Ground-state bootstrap of a loop of four Josephson junctions

Superconducting islands 1, 2 and 3 and the ground, 0, are joined by the junctions 1–2, 1–3 (flux phase π/2), 2–0 and 3–0. A junction of the default area, 1, has capacitance C and Josephson energy 0.5, in units of e²/2C. A further capacitance C joins 1–3. H = 4nᵀc⁻¹n + V, where c is the capacitance matrix in units of C, nⱼ = −i ∂/∂φⱼ counts Cooper pairs, with no cut-off, and
  V = −0.5 cos φ₂ − 0.5 cos φ₃ + 0.5 sin(φ₁ − φ₃) − 0.5 cos(φ₁ − φ₂).
Bound the ground energy E₀ on both sides.

Bounds, including derived ones, are rounded outwards (lower ones down, upper ones up). Gaps and growth factors come from the printed numbers.

Here c = [3, −1, −2; −1, 2, 0; −2, 0, 3], so the charging energy is (24n₁² + 24n₁n₂ + 32n₁n₃ + 20n₂² + 16n₂n₃ + 20n₃²)/7. For an angle θ, write i[H, θ] = 2κm with [θ, m] = i, and V′ = i[m, V]. The stationarity of m sin tθ is the recursion 2κt⟨m cos tθ m⟩ = ⟨V′ sin tθ⟩ − ½κt³⟨cos tθ⟩. For instance, at t = 1:
  θ = φ₁ − φ₃: κ = 12/7, m = (2n₁ + n₂ − n₃)/3, V′ = (sin φ₂ − sin φ₃ + 3 cos(φ₁ − φ₃) + sin(φ₁ − φ₂))/6
    ⟨m cos θ m⟩ = (7⟨cos φ₁⟩ − 72⟨cos(φ₁ − φ₃)⟩ + 7⟨cos(φ₂ − φ₃)⟩ − 7⟨cos(φ₁ + φ₂ − φ₃)⟩ − 7⟨cos(φ₁ − 2φ₃)⟩ + 7⟨cos(φ₁ − φ₂ − φ₃)⟩ + 21⟨sin(2φ₁ − 2φ₃)⟩ − 7⟨cos(2φ₁ − φ₂ − φ₃)⟩)/288
  θ = φ₁ − φ₂: κ = 20/7, m = 0.6n₁ − 0.4n₂ + 0.4n₃, V′ = −0.2 sin φ₂ + 0.2 sin φ₃ + 0.1 cos(φ₁ − φ₃) + 0.5 sin(φ₁ − φ₂)
    ⟨m cos θ m⟩ = (35 + 14⟨cos φ₁⟩ − 200⟨cos(φ₁ − φ₂)⟩ − 7⟨sin(φ₂ − φ₃)⟩ − 14⟨cos(φ₁ − φ₂ + φ₃)⟩ + 14⟨cos(φ₁ − φ₂ − φ₃)⟩ − 14⟨cos(φ₁ − 2φ₂)⟩ + 7⟨sin(2φ₁ − φ₂ − φ₃)⟩ − 35⟨cos(2φ₁ − 2φ₂)⟩)/800

For a real periodic F, H is the local energy ε = (H exp F)/exp F plus a positive form in the operators ∂ⱼ − ∂ⱼF. Take
  F = 0.16 cos φ₂ + 0.16 cos φ₃ − 0.24 sin(φ₁ − φ₃) + 0.16 cos(φ₁ − φ₂)
  ∂₁F = −0.24 cos(φ₁ − φ₃) − 0.16 sin(φ₁ − φ₂)
  ∂₂F = −0.16 sin φ₂ + 0.16 sin(φ₁ − φ₂)
  ∂₃F = −0.16 sin φ₃ + 0.24 cos(φ₁ − φ₃)
  ε = (−1392 − 256 cos φ₁ + 192 sin φ₁ − 375 cos φ₂ − 375 cos φ₃ + 775 sin(φ₁ − φ₃) − 375 cos(φ₁ − φ₂) + 320 cos 2φ₂ + 256 cos(φ₂ + φ₃) − 256 cos(φ₂ − φ₃) + 192 sin(φ₂ − φ₃) + 320 cos 2φ₃ − 192 sin(φ₁ + φ₂ − φ₃) − 192 sin(φ₁ − 2φ₃) + 256 cos(φ₁ − φ₂ + φ₃) − 256 cos(φ₁ − φ₂ − φ₃) + 192 sin(φ₁ − φ₂ − φ₃) + 256 cos(φ₁ − 2φ₂) − 432 cos(2φ₁ − 2φ₃) − 192 sin(2φ₁ − φ₂ − φ₃) + 320 cos(2φ₁ − 2φ₂))/8750
A sum of squares proves ε ≥ −0.4, so E₀ ≥ −0.4.

At level L, an operator O combines products of up to L of V's exponentials, and of up to L − 1 with one nⱼ. Every state has ⟨O†O⟩ ≥ 0, and the ground state is stationary and has ⟨O†[H, O]⟩ ≥ 0 too. The least and greatest ⟨H⟩ that they allow bound E₀, by exactly checked semidefinite duals. The gap is from the lower bound to the best trial energy, relative to the energy gained from V, −E₀ ≈ 0.201.

L | operators | lower, from ⟨O†O⟩ alone | lower | upper | gap | seconds
1 | 12 | −0.382 | −0.249 | none | 0.24 | 0.1
2 | 62 | −0.2051 | −0.20156 | 1.365 | 0.0015 | 39

Trial states give E₀ ≤ −0.088 (a product state) and E₀ ≤ −0.20125 (all |nⱼ| ≤ 9). The bootstrap's upper bound can't pass about 0.42, the ground energy with n shifted by (0, 1/3, 1/3), whose commutators are the same. With constraints left out at level 2:

restriction | lower | distance from the best trial energy grows by
no exponential multiplies an nⱼ | −0.2059 | ×15
no new operator uses φ₁ − φ₃ | −0.2086 | ×24
no new operator uses φ₂ | −0.2061 | ×16

The constraints bound other means too. The last two columns are uncertified.

mean of | certified at level 2, with ⟨H⟩ ≤ the trial energy | an optimum of ⟨O†O⟩ ≥ 0 at level 1 | product state
cos(φ₁ − φ₂) | [0.1703, 0.1786] | 0.32 | 0.0047
sin(φ₁ − φ₃) | [−0.283, −0.269] | −0.38 | −0.0047
cos φ₂ | [0.1703, 0.1786] | 0.32 | 0.17
cos φ₃ | [0.1703, 0.1786] | 0.32 | 0.17

With a flux phase of 0 on junction 1–3 instead, level 2 and a trial state put E₀ in [−0.20952, −0.20887], lower by at least 0.00731. With a flux phase of π on junction 1–3 instead, level 2 and a trial state put E₀ in [−0.19376, −0.19351], higher by at least 0.00749.